Order of two Bloch levels at A in a tetragonal lattice with space group P4/mbm

A particle in the infinite continuum has H = −∇² + V, with

V = −0.5 C₁ − 0.6 C₂ + 0.3 C₃
C₁ = cos z
C₂ = cos x cos y cos z
C₃ = sin 2x sin y − sin x sin 2y

The coordinates are the phases bᵢ·r of the cell's reciprocal basis, so ∇² = ∂x² + ∂y² + 1.5∂z², with energies in units of ħ²b₁²/2m. Reciprocal vectors G = (h, j, l) have integer entries, and |G|² = h² + j² + 1.5l².

At Bloch vector k = (1/2, 1/2, 1/2), sector A is even under (x, y, z) → (−y + π, −x + π, z) and (y + π, x + π, z), and odd under (x, y, −z). Sector B is even under (y, −x, −z) and (x, y, −z). Bound their lowest levels, E_A and E_B, and Δ = E_B − E_A.

Bounds are rounded outwards (lower ones down, upper ones up), and each term in a sum's upper bound is rounded up. Percentages, and bounds on Δ for this V, come from the printed numbers.

Term by term V ≥ −(0.5×1 + 0.6×1 + 0.3×2) = −1.7, and subdividing the cell proves V ≥ v = −1.11.

Sector A has symmetrized waves of kinetic energy 0.875, 2.875, 2.875, …, of which nine are needed.

function | kinetic energy t | mean square
f₁ = cos(x/2 − y/2) sin(z/2) | 0.875 | 1/4
f₂ = cos(3x/2 + y/2) sin(z/2) + cos(x/2 + 3y/2) sin(z/2) | 2.875 | 1/2
f₃ = cos(3x/2 − y/2) sin(z/2) − cos(x/2 − 3y/2) sin(z/2) | 2.875 | 1/2
f₄ = cos(x/2 − y/2) sin(3z/2) | 3.875 | 1/4
f₅ = cos(3x/2 − 3y/2) sin(z/2) | 4.875 | 1/4
f₆ = cos(3x/2 + y/2) sin(3z/2) + cos(x/2 + 3y/2) sin(3z/2) | 5.875 | 1/2
f₇ = cos(5x/2 + y/2) sin(z/2) − cos(x/2 + 5y/2) sin(z/2) | 6.875 | 1/2
f₈ = cos(3x/2 − 3y/2) sin(3z/2) | 7.875 | 1/4
f₉ = cos(5x/2 − 3y/2) sin(z/2) − cos(3x/2 − 5y/2) sin(z/2) | 8.875 | 1/2

C₁f₁ = −(1/2) f₁ + (1/2) f₄
C₂f₁ = −(1/8) f₁ − (1/8) f₂ + (1/8) f₄ − (1/8) f₅ + (1/8) f₆ + (1/8) f₈
C₃f₁ = (1/4) f₃ − (1/4) f₇ + (1/4) f₉
Vf₁ = 0.325 f₁ + 0.075 f₂ + 0.075 f₃ − 0.325 f₄ + 0.075 f₅ − 0.075 f₆ − 0.075 f₇ − 0.075 f₈ + 0.075 f₉

So f₁ has energy θ = 0.875 + 0.325 = 1.2, and squared couplings (after normalization) w₂ = 0.075²×2 = 0.01125, w₃ = 0.075²×2 = 0.01125, w₄ = 0.325² = 0.105625, w₅ = 0.075² = 0.005625, w₆ = 0.075²×2 = 0.01125, w₇ = 0.075²×2 = 0.01125, w₈ = 0.075² = 0.005625 and w₉ = 0.075²×2 = 0.01125. W = V − v is nonnegative with mean 1.435 in f₁, so Cauchy–Schwarz gives W ≥ |Wf₁⟩⟨Wf₁|/⟨f₁, Wf₁⟩ (Aronszajn). This rank-one term lifts the lowest level of −∇² + v from −0.235 to at least E, for any E between that and the next level, 1.765, at which Σ w/(t + v − E) ≤ 1.435²/(E + 0.235) − 1.435. At E = 1.09 the left side is 0.0225/0.675 + 0.105625/1.675 + 0.005625/2.675 + 0.01125/3.675 + 0.01125/4.675 + 0.005625/5.675 + 0.01125/6.675 ≤ 0.034 + 0.064 + 0.003 + 0.004 + 0.003 + 0.001 + 0.002 = 0.111 and the right is at least 0.119, so E_A ≥ 1.09. V averages 0 in f₄, so f₁ + u f₄ has energy (1.2 − 0.65 u + 3.875 u²)/(1 + u²), and u = 0.12 gives E_A ≤ 1.17.

Sector B starts at t = 0.875, 2.875, 2.875, …, of which twelve are needed.

function | t | mean square
g₁ = cos(x/2) cos(y/2) cos(z/2) | 0.875 | 1/8
g₂ = cos(3x/2 + y/2) cos(z/2) + cos(x/2 − 3y/2) cos(z/2) | 2.875 | 1/2
g₃ = cos(3x/2 − y/2) cos(z/2) + cos(x/2 + 3y/2) cos(z/2) | 2.875 | 1/2
g₄ = cos(x/2) cos(y/2) cos(3z/2) | 3.875 | 1/8
g₅ = cos(3x/2) cos(3y/2) cos(z/2) | 4.875 | 1/8
g₆ = cos(3x/2 + y/2) cos(3z/2) + cos(x/2 − 3y/2) cos(3z/2) | 5.875 | 1/2
g₇ = cos(3x/2 − y/2) cos(3z/2) + cos(x/2 + 3y/2) cos(3z/2) | 5.875 | 1/2
g₈ = cos(5x/2 + y/2) cos(z/2) + cos(x/2 − 5y/2) cos(z/2) | 6.875 | 1/2
g₉ = cos(5x/2 − y/2) cos(z/2) + cos(x/2 + 5y/2) cos(z/2) | 6.875 | 1/2
g₁₀ = cos(3x/2) cos(3y/2) cos(3z/2) | 7.875 | 1/8
g₁₁ = cos(5x/2 + 3y/2) cos(z/2) + cos(3x/2 − 5y/2) cos(z/2) | 8.875 | 1/2
g₁₂ = cos(5x/2 − 3y/2) cos(z/2) + cos(3x/2 + 5y/2) cos(z/2) | 8.875 | 1/2

C₁g₁ = (1/2) g₁ + (1/2) g₄
C₂g₁ = (1/8) g₁ + (1/16) g₂ + (1/16) g₃ + (1/8) g₄ + (1/8) g₅ + (1/16) g₆ + (1/16) g₇ + (1/8) g₁₀
C₃g₁ = −(1/8) g₂ + (1/8) g₃ − (1/8) g₈ + (1/8) g₉ − (1/8) g₁₁ + (1/8) g₁₂
Vg₁ = −0.325 g₁ − 0.075 g₂ − 0.325 g₄ − 0.075 g₅ − 0.0375 g₆ − 0.0375 g₇ − 0.0375 g₈ + 0.0375 g₉ − 0.075 g₁₀ − 0.0375 g₁₁ + 0.0375 g₁₂

Here θ = 0.875 − 0.325 = 0.55, and w₂ = 0.075²×4 = 0.0225, w₄ = 0.325² = 0.105625, w₅ = 0.075² = 0.005625, w₆ = 0.0375²×4 = 0.005625, w₇ = 0.0375²×4 = 0.005625, w₈ = 0.0375²×4 = 0.005625, w₉ = 0.0375²×4 = 0.005625, w₁₀ = 0.075² = 0.005625, w₁₁ = 0.0375²×4 = 0.005625 and w₁₂ = 0.0375²×4 = 0.005625. Now W has mean 0.785, and E = 0.483 lies between −0.235 and 1.765. The sum is 0.0225/1.282 + 0.105625/2.282 + 0.005625/3.282 + 0.01125/4.282 + 0.01125/5.282 + 0.005625/6.282 + 0.01125/7.282 ≤ 0.0176 + 0.0463 + 0.0018 + 0.0027 + 0.0022 + 0.0009 + 0.0016 = 0.0731, against 0.785²/0.718 − 0.785 ≥ 0.0732, so E_B ≥ 0.483. V averages 0 in g₄, so g₁ + u g₄ has energy (0.55 − 0.65 u + 3.875 u²)/(1 + u²), and u = 0.097 gives E_B ≤ 0.519.

So far −0.687 ≤ Δ ≤ −0.571, which already puts B lower. Now let P project on a sector's n functions of least kinetic energy, listed above or not. Ritz's upper bound ignores the rest. Schur's lower bound keeps the couplings to them, but lowers V to −1.11 among them. Aronszajn's lowers W = V + 1.11 ≥ 0 to WP(PWP)⁻¹PW, and also bounds the second level, which Temple's inequality needs.

sector | n | Ritz (upper) | Schur | Aronszajn | Temple | (upper − best lower)/splitting | time
A | 1 | 1.20 | 1.09 | 1.09 | 0.89 | 17% | 5 ms
A | 3 | 1.188 | 1.115 | 1.119 | 1.099 | 11% | 5 ms
A | 7 | 1.1474 | 1.1416 | 1.1417 | 1.1297 | 0.89% | 5 ms
A | 19 | 1.142767 | 1.142743 | 1.142743 | 1.142607 | 0.0037% | 7 ms
A | 46 | 1.14274547 | 1.14274520 | 1.14274520 | 1.14274225 | 4.2×10⁻⁵% | 11 ms
B | 1 | 0.550 | 0.477 | 0.483 | 0.407 | 10% | 5 ms
B | 3 | 0.540 | 0.482 | 0.487 | 0.456 | 8.2% | 5 ms
B | 7 | 0.5032 | 0.4986 | 0.4987 | 0.4883 | 0.70% | 5 ms
B | 19 | 0.499253 | 0.499235 | 0.499235 | 0.499135 | 0.0028% | 6 ms
B | 46 | 0.49923655 | 0.49923633 | 0.49923633 | 0.49923406 | 3.4×10⁻⁵% | 11 ms

Hence −0.64350914 ≤ Δ ≤ −0.64350865, and B is lower. Among all the levels at this k (uncertified), E_A is shared by bands 7 and 8 and E_B is shared by bands 1 and 2.

First-order perturbation theory gives Δ = −0.65. Second order gives 1.2 − 0.0225/2 − 0.105625/3 − 0.005625/4 − 0.01125/5 − 0.01125/6 − 0.005625/7 − 0.01125/8 ≈ 1.1458 for A, which is provably too high, by about 0.47% of |Δ|. For B it gives 0.55 − 0.0225/2 − 0.105625/3 − 0.005625/4 − 0.01125/5 − 0.01125/6 − 0.005625/7 − 0.01125/8 ≈ 0.4958, which is provably too low, by about 0.53% of |Δ|.

With λV in place of V, second order predicts Δ ≈ −0.65 λ.

λ | predicted | certified Δ
−1 | 0.650 | [0.643, 0.644]
0.25 | −0.163 | [−0.163, −0.162]
0.5 | −0.325 | [−0.325, −0.324]
1 | −0.650 | [−0.644, −0.643]
2 | −1.30 | [−1.26, −1.25]
4 | −2.60 | [−2.31, −2.30]